Masses 1 and 10 with charges 3 and 1 in a 3D trap, at coupling 0.2

In the 3D continuum (ħ = 1), with no exchange symmetry imposed,
H = p₁²/2 + p₂²/20 + 3r₁²/2 + r₂²/2 + 0.6/r₁₂.
Bound the lowest energy E.

Final and intermediate bounds are rounded outwards (lower ones down, upper ones up), with their coefficients rounded in the safe direction. Gaps come from the printed bounds.

1. No repulsion. Dropping the positive repulsion leaves independent oscillators, so E ≥ (3/2)(√3 + √10/10) ≥ 3.0724.

2. Tangents. By convexity in r², g/r ≥ 3g/(2d) − gr²/(2d³):
d = 1.3: 0.6/r₁₂ ≥ 0.69230 − 0.274r₁₂²/2
The potential is then at least 0.6923 + Σ Kᵢⱼrᵢ·rⱼ/2, with K = [2.726, 0.274; 0.274, 0.726].

3. A sum of squares. For symmetric B and the mass matrix M, Σ ‖(∇ⱼ + (Br)ⱼ)ψ‖²/(2mⱼ) ≥ 0 says that the kinetic energy plus r·BM⁻¹Br/2 is at least (3/2)Σ Bᵢᵢ/mᵢ. B = [1.64, 0.14; 0.14, 2.62] leaves
K − BM⁻¹B = [0.03444, 0.00772; 0.00772, 0.01996],
which is diagonally dominant, hence nonnegative. Dropping it, E ≥ 0.6923 + (3/2)(1.64 + 2.62/10) = 3.5453.

4. A Gaussian trial state. In exp(−r·Cr/20), ⟨pᵢ²⟩ = 0.15Cᵢᵢ, and each Cartesian component has the covariance 5C⁻¹. A component of rᵢⱼ has the variance σ² = 5(C⁻¹ᵢᵢ + C⁻¹ⱼⱼ − 2C⁻¹ᵢⱼ), and ⟨1/rᵢⱼ⟩ = √(2/π)/σ. Take C = [16, 2; 2, 24], whose leading minors are 16, 380, with C⁻¹ = [24, −2; −2, 16]/380.
Kinetic energy: 0.075(16 + 24/10) = 1.38
Trap: (15/2)(3·24 + 16)/380 ≤ 1.73685
Repulsion: √(152/π)·(0.6/√44) ≤ 0.62918
So E ≤ 1.38 + 1.73685 + 0.62918 ≤ 3.7461.

Result: 3.5453 ≤ E ≤ 3.7461. The gap is 29.8% of the trial energy's rise above step 1, 0.6737.

Second case. With no exchange symmetry imposed,
H = p₁²/2 + p₂²/20 + 3r₁²/2 + r₂²/2 + 1.5/r₁₂.

1. No repulsion. Dropping the positive repulsion leaves independent oscillators, so E ≥ (3/2)(√3 + √10/10) ≥ 3.072.

2. Tangents. By convexity in r², g/r ≥ 3g/(2d) − gr²/(2d³):
d = 1.4: 1.5/r₁₂ ≥ 1.6071 − 0.547r₁₂²/2
The potential is then at least 1.6071 + Σ Kᵢⱼrᵢ·rⱼ/2, with K = [2.453, 0.547; 0.547, 0.453].

3. A sum of squares. B = [1.56, 0.31; 0.31, 1.87] leaves
K − BM⁻¹B = [0.00979, 0.00543; 0.00543, 0.00721],
which is diagonally dominant, hence nonnegative. Dropping it, E ≥ 1.6071 + (3/2)(1.56 + 1.87/10) ≥ 4.227.

4. A Gaussian trial state. Take C = [15, 3; 3, 17], whose leading minors are 15, 246, with C⁻¹ = [17, −3; −3, 15]/246.
Kinetic energy: 0.075(15 + 17/10) = 1.2525
Trap: (15/2)(3·17 + 15)/246 ≤ 2.0122
Repulsion: √(98.4/π)·(1.5/√38) ≤ 1.3619
So E ≤ 1.2525 + 2.0122 + 1.3619 ≤ 4.627.

Result: 4.227 ≤ E ≤ 4.627. The gap is 25.7% of the trial energy's rise above step 1, 1.555.

Third case. With no exchange symmetry imposed,
H = p₁²/2 + p₂²/20 + 3r₁²/2 + r₂²/2 + 3/r₁₂.

1. No repulsion. As in the last case.

2. Tangents. By convexity in r², g/r ≥ 3g/(2d) − gr²/(2d³):
d = 1.7: 3/r₁₂ ≥ 2.6470 − 0.611r₁₂²/2
The potential is then at least 2.647 + Σ Kᵢⱼrᵢ·rⱼ/2, with K = [2.389, 0.611; 0.611, 0.389].

3. A sum of squares. B = [1.54, 0.36; 0.36, 1.6] leaves
K − BM⁻¹B = [0.00444, −0.001; −0.001, 0.0034],
which is diagonally dominant, hence nonnegative. Dropping it, E ≥ 2.647 + (3/2)(1.54 + 1.6/10) = 5.197.

4. A Gaussian trial state. Take C = [15, 4; 4, 12], whose leading minors are 15, 164, with C⁻¹ = [12, −4; −4, 15]/164.
Kinetic energy: 0.075(15 + 12/10) = 1.215
Trap: (15/2)(3·12 + 15)/164 ≤ 2.3324
Repulsion: √(65.6/π)·(3/√35) ≤ 2.3173
So E ≤ 1.215 + 2.3324 + 2.3173 ≤ 5.865.

Result: 5.197 ≤ E ≤ 5.865. The gap is 23.9% of the trial energy's rise above step 1, 2.793.